Ising model on the triangular lattice, with J₁, J₂, J₃, J₅, J₆ and h

The infinite triangular lattice consists of the integer points (x, y), with metric R² = x² + xy + y². Each site has a spin σ = ±1, and H = Σ J σᵢσⱼ − Σ h σᵢ, counting each pair once, with couplings labelled by symmetry class.

class | R² | example | pairs per site
1 | 1 | (0,0) to (1,0) | 3
2 | 3 | (0,0) to (1,1) | 3
3 | 4 | (0,0) to (2,0) | 3
5 | 9 | (0,0) to (3,0) | 3
6 | 12 | (0,0) to (2,2) | 3

Bound the ground-state energy per site, E₀, for (J₁, J₂, J₃, J₅, J₆, h) = (5, 2, −1, 1, 1, 45), (8, −3, −1, 1, 1, 13), (12, −6, −4, 3, 1, 47) and (8, −2, −1, 1, 1, 3).

With spatial averages M = ⟨σ⟩ and C = ⟨σᵢσⱼ⟩, the energy per site is E = 3J₁C₁ + 3J₂C₂ + 3J₃C₃ + 3J₅C₅ + 3J₆C₆ − hM. An inequality that holds in every state of a small cluster can be averaged over all the cluster's symmetry images. That makes it a linear constraint on these moments in any configuration, periodic or not. Below, a, b, c, … are the values on a cluster's sites, in order, and brackets give the classes of their pairs. Each step adds a constraint that the last optimum violates, and minimizes E again. The steps were picked from a wider search, with the final certificate known.

For (5, 2, −1, 1, 1, 45), E = −45M + 15C₁ + 6C₂ − 3C₃ + 3C₅ + 3C₆. Term by term, E ≥ −75 at the moments (M, C₁, C₂, C₃, C₅, C₆) = (1, −1, −1, 1, −1, −1).
On the pair a (0,0), b (1,0) [in class 1], L₁ = ⟨(1−a)(1−b)⟩ = 1 − 2M + C₁ ≥ 0. It was −2 at the last optimum; now linear programming gives E ≥ −45 at (1, 1, −1, 1, −1, −1).
On (0,0), (1,1) [in class 2], L₂ = ⟨(1−a)(1−b)⟩ = 1 − 2M + C₂ ≥ 0. It was −2; now E ≥ −33 at (1, 1, 1, 1, −1, −1).
On (0,0), (3,0) [in class 5], L₃ = ⟨(1−a)(1−b)⟩ = 1 − 2M + C₅ ≥ 0. It was −2; now E ≥ −30 at (0, −1, −1, 1, −1, −1).
On the triangle a (−2,0), b (0,0), c (0,2) [ab, bc in class 3; ac in 6], ⟨(a−b+c)²⟩ = 3 − 4C₃ + 2C₆ ≥ 1, as the sum is odd, so L₄ = 1 − 2C₃ + C₆ ≥ 0. It was −2; now E ≥ −27 at (0, −1, −1, 0, −1, −1).
On (2,0), (0,1), (1,2) [all pairs in class 2], (a+b+c)² ≥ 1 gives L₅ = 1 + 3C₂ ≥ 0. It was −2; now E ≥ −26 at (1/3, −1/3, −1/3, 0, −1/3, −1).
On (0,0), (2,2) [in class 6], L₆ = ⟨(1−a)(1−b)⟩ = 1 − 2M + C₆ ≥ 0. It was −2/3; now E ≥ −25 at (1/3, −1/3, −1/3, 1/3, −1/3, −1/3).
On the centred triangle a (0,0), b (3,0), c (1,1), d (0,3) [ac, bc, cd in 2; ab, ad, bd in 5], ⟨(a+b+c+d−1)²⟩ = 5 − 8M + 6C₂ + 6C₅ ≥ 1, so L₇ = 2 − 4M + 3C₂ + 3C₅ ≥ 0. It was −4/3; now E ≥ −24 at (1/2, 0, 0, 1/2, 0, 0).
On the centred triangle a (2,−2), b (−2,0), c (0,0), d (0,2) [ac, bc, cd in 3; ab, ad, bd in 6], ⟨(a+b−c+d−1)²⟩ = 5 − 4M − 6C₃ + 6C₆ ≥ 1, so L₈ = 2 − 2M − 3C₃ + 3C₆ ≥ 0. It was −1/2; now E ≥ −47/2 at (1/2, 0, 0, 2/3, 0, 1/3).
On the centred hexagon a (2,−1), b (0,0), c (3,0), d (1,1), e (−1,2), f (2,2), g (0,3) [ab, ac, ad, bd, be, cd, cf, de, df, dg, eg, fg in 2; ae, af, bc, bg, cg, ef in 5; ag, bf, ce in 6], ⟨(a+b+c+d+e+f+g−4)²⟩ = 23 − 56M + 24C₂ + 12C₅ + 6C₆ ≥ 1, so L₉ = 11 − 28M + 12C₂ + 6C₅ + 3C₆ ≥ 0. It was −2; now E ≥ −68/3 at (2/3, 1/3, 1/3, 7/9, 1/3, 5/9).
The certificate is E + 68/3 = 15L₁ + L₂ + (1/2)L₃ + (5/4)L₄ + (1/6)L₈ + (5/12)L₉, in which no term is negative. From above, a search of periodic cells suggests σ = −1 only where 5x − y ≡ 0, 2 mod 12 (12-site cell). Per cell 12 of 36, 12 of 36, 4 of 36, 12 of 36 and 8 of 36 pairs are antiparallel, which matches the optimum, so E₀ = −68/3.
Relative to the ordering energy (a uniformly random configuration’s energy minus this one’s), 68/3, the gap went 231%, 99%, 46%, 32%, 19%, 15%, 10%, 5.9%, 3.7%, 0, and dropping one constraint reopens it to 125% (L₁), 1.5% (L₂), 1.5% (L₃), 1.5% (L₄), 0.21% (L₈) or 3.7% (L₉). For general couplings the multipliers are 3J₁ on L₁, h − 6J₁ − 3J₂ − 2J₃ − 6J₅ − 4J₆ on L₂, (h − 6J₁ − 6J₂ − 2J₃ − 4J₆)/2 on L₃, (6J₁ + 6J₂ − 10J₃ + 6J₅ − 8J₆ − h)/4 on L₄, (4J₃ + 8J₆ + h − 6J₁ − 6J₂ − 6J₅)/6 on L₈ and (6J₁ + 6J₂ + 2J₃ + 6J₅ + 4J₆ − h)/12 on L₉. Varying h alone, the proof holds for 44 ≤ h ≤ 50. Below 44 the structure is beaten by σ = −1 only at (0,0), with periods (2,0), (0,2) (4-site 2×2 cell), with moments (1/2, 0, 0, 1, 0, 1). Above 50 it is beaten by σ = +1 everywhere, with moments (1, 1, 1, 1, 1, 1).

For (8, −3, −1, 1, 1, 13), E = −13M + 24C₁ − 9C₂ − 3C₃ + 3C₅ + 3C₆. With L₁ to L₉, E ≥ −38 at (0, −1, 1, 1/3, −1, −1/3).
On (0,0), (1,0), (0,1) [all pairs in class 1], (a+b+c)² ≥ 1 gives L₁₀ = 1 + 3C₁ ≥ 0. It was −2; now E ≥ −71/3 at (1/3, −1/3, 1, 5/9, −1/3, 1/9).
On (0,0), (1,1), (2,2) [ab, bc in 2; ac in 6], (a−b+c)² ≥ 1 gives L₁₁ = 1 − 2C₂ + C₆ ≥ 0. It was −8/9; now E ≥ −67/3 at (1/3, −1/3, 1, 1, −1/3, 1).
On (0,0), (3,0), (1,1) [ac, bc in 2; ab in 5], (a+b−c)² ≥ 1 gives L₁₂ = 1 − 2C₂ + C₅ ≥ 0. It was −4/3; now E ≥ −55/3 at (1/3, −1/3, 1, 1, 1, 1).
On a (0,0), b (1,0), c (0,1), d (2,1), e (1,2), f (2,2), add these lines, whose means follow the arrows:
  −(b + c + d + e) − 2(a + f) → −8M
  3(bc + de) + 2(ab + ac + df + ef) → 14C₁
  −2(bd + ce) → −4C₂
  −2(be + cd) → −4C₃
  2af → 2C₆
Over 2⁶ states the least sum is −8, so L₁₃ = 4 − 4M + 7C₁ − 2C₂ − 2C₃ + C₆ ≥ 0. It was −8/3; now E ≥ −49/3 at (1/3, −1/3, 1/3, −1/3, −1/3, −1/3).
On the rhombus a (0,0), b (1,0), c (0,1), d (1,1) [ab, ac, bc, bd, cd in 1; ad in 2], ⟨(a+b+c+d−1)²⟩ = 5 − 8M + 10C₁ + 2C₂ ≥ 1, so L₁₄ = 2 − 4M + 5C₁ + C₂ ≥ 0. It was −2/3; now E ≥ −107/7 at (1/7, −1/3, 5/21, 1/21, −11/21, −11/21).
On the sites of L₇, ⟨(a+b−c+d−1)²⟩ = 5 − 4M − 6C₂ + 6C₅ ≥ 1, so L₁₅ = 2 − 2M − 3C₂ + 3C₅ ≥ 0. It was −4/7; now E ≥ −15 at (1/5, −1/3, 7/15, −1/15, −1/15, −1/15).
The certificate is E + 15 = 2L₁₀ + (3/2)L₁₁ + (3/2)L₁₂ + (3/2)L₁₃ + (3/2)L₁₄ + (1/2)L₁₅. Take σ = −1 only where x − y ≡ 0, 2 mod 5 (5-site cell). Per cell 10 of 15, 4 of 15, 8 of 15, 8 of 15 and 8 of 15 pairs are antiparallel, which matches the optimum, so E₀ = −15.
Relative to the ordering energy, 15, the gap went 153%, 58%, 49%, 22%, 8.9%, 1.9%, 0, and dropping one constraint reopens it to 25% (L₁₀), 8.9% (L₁₁), 4.4% (L₁₂), 22% (L₁₃), 4.4% (L₁₄) or 1.9% (L₁₅). The simpler choice of σ = −1 only where x − y ≡ 0 mod 3 (3-site √3×√3 cell) has moments (1/3, −1/3, 1, −1/3, 1, 1), so the certificate's nonzero term is L₁₅ = 4/3, and it lies (1/2)·(4/3) = 2/3 above the lower bound.

For (12, −6, −4, 3, 1, 47), E = −47M + 36C₁ − 18C₂ − 12C₃ + 9C₅ + 3C₆. With L₁ to L₁₅, E ≥ −527/13 at (7/13, 1/13, 9/13, 1, 5/13, 1).
On a (1,−1), b (−1,0), c (0,0), d (1,0), e (2,0), f (0,1) [ac, ad, bc, cd, cf, de, df in 1; ab, ae, af, bf, ef in 2; bd, ce in 3; be in 5], ⟨(a−b+c+d−e+f−1)²⟩ = 7 − 4M + 6C₁ − 6C₂ − 4C₃ + 2C₅ ≥ 1, so L₁₆ = 3 − 2M + 3C₁ − 3C₂ − 2C₃ + C₅ ≥ 0. It was −20/13; now E ≥ −1535/43 at (19/43, −5/43, 15/43, 15/43, −1/43, −1/43).
On a (0,0), b (1,0), c (2,0), d (0,1), e (1,1) [ab, ad, bc, bd, be, ce, de in 1; ae, cd in 2; ac in 3], ⟨(a+b+c+d+e−2)²⟩ = 9 − 20M + 14C₁ + 4C₂ + 2C₃ ≥ 1, so L₁₇ = 4 − 10M + 7C₁ + 2C₂ + C₃ ≥ 0. It was −8/43; now E ≥ −391/11 at (5/11, −1/11, 5/11, 3/11, 1/11, −1/11).
On a (0,−2), b (1,−1), c (−1,0), d (0,0), e (1,0), f (2,0), g (0,1), k (−2,2), add:
  −(b + d + e + g) → −4M
  2(bd + cd + dg) + be + eg → 8C₁
  bg − (ab + ac + bf + ck + fg + gk) → −5C₂
  −ce − 3(ad + df + dk) → −10C₃
  −(ag + bk + cf) → −3C₅
  2(af + ak + fk) → 6C₆
Over 2⁸ states the least sum is −8, so L₁₈ = 8 − 4M + 8C₁ − 5C₂ − 10C₃ − 3C₅ + 6C₆ ≥ 0. It was −4/11; now E ≥ −177/5 at (7/15, −1/15, 17/45, 17/45, 1/45, 1/45).
The certificate is E + 177/5 = (81/10)L₁ + (1/5)L₈ + (19/10)L₁₅ + (9/2)L₁₆ + (8/5)L₁₇ + (2/5)L₁₈. Take σ = −1 only where 3x − y ≡ 0, 2, 7, 9 mod 15 (15-site cell). Per cell 24 of 45, 14 of 45, 14 of 45, 22 of 45 and 22 of 45 pairs are antiparallel, which matches the optimum, so E₀ = −177/5.
Relative to the ordering energy, 177/5, the gap went 15%, 0.84%, 0.41%, 0, and dropping one constraint reopens it to 5.8% (L₁), 0.098% (L₈), 1.5% (L₁₅), 12% (L₁₆), 0.84% (L₁₇) or 0.41% (L₁₈). As C₃ = 17/45 − (2/5)L₁ − (26/45)L₈ + (28/45)L₁₅ − L₁₆ + (7/45)L₁₇ + (13/45)L₁₈, any configuration within ε of E₀ has 17/45 − (26/9)ε ≤ C₃ ≤ 17/45 + (13/18)ε.

For (8, −2, −1, 1, 1, 3), E = −3M + 24C₁ − 6C₂ − 3C₃ + 3C₅ + 3C₆. With L₁ to L₁₈, E ≥ −194/15 at (−1/15, −1/3, 13/45, 13/45, −19/45, −19/45).
On a (0,0), b (2,0), c (1,1), d (0,2), e (2,2) [bc, cd in 1; ac, ce in 2; ab, ad, bd, be, de in 3; ae in 6], ⟨(b+c+d−a−e)²⟩ = 5 + 4C₁ − 4C₂ − 6C₃ + 2C₆ ≥ 1, so L₁₉ = 2 + 2C₁ − 2C₂ − 3C₃ + C₆ ≥ 0. It was −8/15; now E ≥ −38/3 at (1/9, −1/3, 7/27, 1/9, −1/3, −13/27).
On a (1,−2), b (2,−1), c (0,0), d (1,0), e (3,0), f (−2,1), g (0,1), k (1,1), l (−1,2), m (0,3), add:
  −2(a + e + f + m) → −8M
  2(cd + cg + dg + dk + gk) → 10C₁
  −(ab + bc + be + bk + cl + fl + kl + lm) − 2(ac + cf + ek + km) → −16C₂
  −2(ad + bg + de + dl + fg + gm) → −12C₃
  2(af + em) → 4C₅
  3(ae + fm) + 2(al + bf + bm + el) → 14C₆
Over 2¹⁰ states the least sum is −16, so L₂₀ = 8 − 4M + 5C₁ − 8C₂ − 6C₃ + 2C₅ + 7C₆ ≥ 0. It was −8/9; now E ≥ −37/3 at (1/9, −1/3, 10/27, 1/9, −2/9, −7/27).
The certificate is E + 37/3 = (173/24)L₁₀ + (1/8)L₁₁ + (3/4)L₁₅ + (1/4)L₁₉ + (3/8)L₂₀. Take σ = −1 only where x − y ≡ 0, 1, 3, 5, 8, 10 mod 12 (12-site cell). Per cell 24 of 36, 12 of 36, 16 of 36, 24 of 36 and 24 of 36 pairs are antiparallel, and the moments are (0, −1/3, 1/3, 1/9, −1/3, −1/3), so E₀ = −37/3.
Relative to the ordering energy, 37/3, the gap went 4.9%, 2.7%, 0, and dropping one constraint reopens it to 113% (L₁₀), 0.058% (L₁₁), 4.1% (L₁₅), 1.0% (L₁₉) or 2.7% (L₂₀). The simpler choice of σ = −1 only where x − y ≡ 0, 2, 4 mod 7 (7-site cell) has moments (1/7, −1/3, 5/21, 5/21, −1/3, −1/7), so the certificate's nonzero terms are L₁₁ = 8/21 and L₂₀ = 16/21, and it lies (1/8)·(8/21) + (3/8)·(16/21) = 1/3 above the lower bound.

The searches whose results were kept took 1 s.